Sums of squares for a spin-½ chain with XXZ, ZXX and X terms

Each site n ∈ ℤ has a spin ½, with Pauli matrices Xₙ, Yₙ, Zₙ, and

H = Σₙ [−XₙXₙ₊₁Zₙ₊₂ − ZₙXₙ₊₁Xₙ₊₂ − 0.5 Xₙ].

Bound the ground-state energy per site, e, by writing H as a constant plus squares.

Bounds are rounded outwards (lower ones down, upper ones up), but values after ≈ are rounded to the nearest. Gaps come from the printed numbers.

Term by term, e ≥ −2.5. Anticommuting terms do better, with a term shared among its translates where that helps: (−(1/3)X₁X₂Z₃ − (1/3)X₂X₃Z₄ − (1/3)X₃X₄Z₅)² = 1/3 and (−(1/3)Z₁X₂X₃ − (1/3)Z₂X₃X₄ − (1/3)Z₃X₄X₅)² = 1/3, which leaves −0.5X₁, so e ≥ −0.5 − √(1/3) − √(1/3) ≥ −1.655.

A square A†A has a nonnegative mean, and a Pauli string's lies in [−1, 1]. Write ≃ for equality once summed over translates.
A = 5 − 3Z₁X₂X₃ − 3Z₂X₃X₄ − 3Z₃X₄X₅ has A†A = 52 − 30Z₁X₂X₃ − 30Z₂X₃X₄ − 30Z₃X₄X₅ ≃ 52 − 90Z₁X₂X₃.
B = 6 − 3X₃ − X₁Z₃ − 3X₁X₂Z₃ − 2X₂X₃Z₄ has B†B = 59 + 6X₂ − 36X₃ − 12X₁Z₃ + 12X₂Z₄ − 36X₁X₂Z₃ − 24X₂X₃Z₄ ≃ 59 − 30X₁ − 60X₁X₂Z₃.
The summand of H is then ≃ (1/90) A†A + (1/60) B†B − 281/180, so e ≥ −281/180 ≈ −1.5611.

A better choice:
C = 8 − Z₃ − 2X₂X₃ − 4Z₁X₂X₃ − 4Z₂X₃X₄ − 4Z₃X₄X₅ has C†C = 117 + 16Z₁ − 16Z₃ − 32X₂X₃ + 8X₄X₅ − 64Z₁X₂X₃ − 64Z₂X₃X₄ − 64Z₃X₄X₅ ≃ 117 − 24X₁X₂ − 192Z₁X₂X₃.
D = 9 − 3X₃ − X₂Z₃ − X₁Z₃ − 3X₁X₂Z₃ − 3X₂X₃Z₄ − 3X₃X₄Z₅ has D†D = 119 + 6X₁ + 6X₂ − 54X₃ + 2X₁X₂ − 18X₂Z₃ + 18X₄Z₅ − 18X₁Z₃ + 18X₂Z₄ − 54X₁X₂Z₃ − 54X₂X₃Z₄ − 54X₃X₄Z₅ ≃ 119 − 42X₁ + 2X₁X₂ − 162X₁X₂Z₃.
E = Y₂ + iZ₂ − X₁Y₂ − iX₁Z₂ has E†E = 4 − 4X₁ − 4X₂ + 4X₁X₂ ≃ 4 − 8X₁ + 4X₁X₂.
The summand of H is then ≃ 0.0052 C†C + 0.0062 D†D + 0.028 E†E − 1.4582 − 0.0156 X₁ + 0.0004 X₁X₂ + 0.0044 X₁X₂Z₃ − 0.0016 Z₁X₂X₃, so e ≥ −1.4582 − 0.0156 − 0.0004 − 0.0044 − 0.0016 = −1.4802.

Matrix-product states of bond dimension χ give e ≤ −1.296 (χ = 2), −1.349 (χ = 4) and −1.351 (χ = 8 to 32). From its unrounded means, the best has ⟨C†C⟩ = 11, ⟨D†D⟩ = 9.5 and ⟨E†E⟩ = 0.043. With their weights these contribute 0.057 + 0.059 + 0.001 = 0.117 to its excess of about 0.129 over −1.4802, and the leftover strings the rest. The best product state found has −1.186, which puts the correlation energy at about 0.165. Gaps to −1.351 below are fractions of that.

A semidefinite program finds the best squares built from all strings, of limited length, in a window of sites, with leftover terms of H bounded by their size:

most factors | most sites spanned | window | strings | e ≥ | gap | time
1 | 1 | 4 | 13 | −2.5 | 696% | 0.02 s
1 | 1 | 12 | 37 | −2.5 | 696% | 0.03 s
2 | 2 | 4 | 40 | −1.589 | 144% | 0.04 s
2 | 2 | 10 | 112 | −1.572 | 134% | 0.5 s
2 | 3 | 6 | 100 | −1.417 | 40% | 0.3 s
3 | 3 | 4 | 112 | −1.585 | 142% | 0.2 s
3 | 3 | 6 | 208 | −1.379 | 17% | 3 s
2 | 3 | 10 | 184 | −1.401 | 30% | 3 s

So −1.379 ≤ e ≤ −1.351. The lower bound comes from the row (3, 3, 6), by a separate certificate that is not printed. The row (2, 3, 6) falls from −1.417 to −1.499 when the squares may not use Xₙ anywhere, −1.446 without XₙZₙ₊₁, −1.446 without ZₙXₙ₊₁, −1.442 without ZₙXₙ₊₂, −1.442 without XₙZₙ₊₂, −1.425 without XₙXₙ₊₁, −1.423 without XₙYₙ₊₁ and −1.423 without YₙXₙ₊₁. Other strings, which it uses no more than these, were not tested.

uncertified mean | best row's optimum | trial state
XₙXₙ₊₁Zₙ₊₂ | 0.517 | 0.485
ZₙXₙ₊₁Xₙ₊₂ | 0.517 | 0.485
Xₙ | 0.690 | 0.763
XₙXₙ₊₁ | 0.432 | 0.536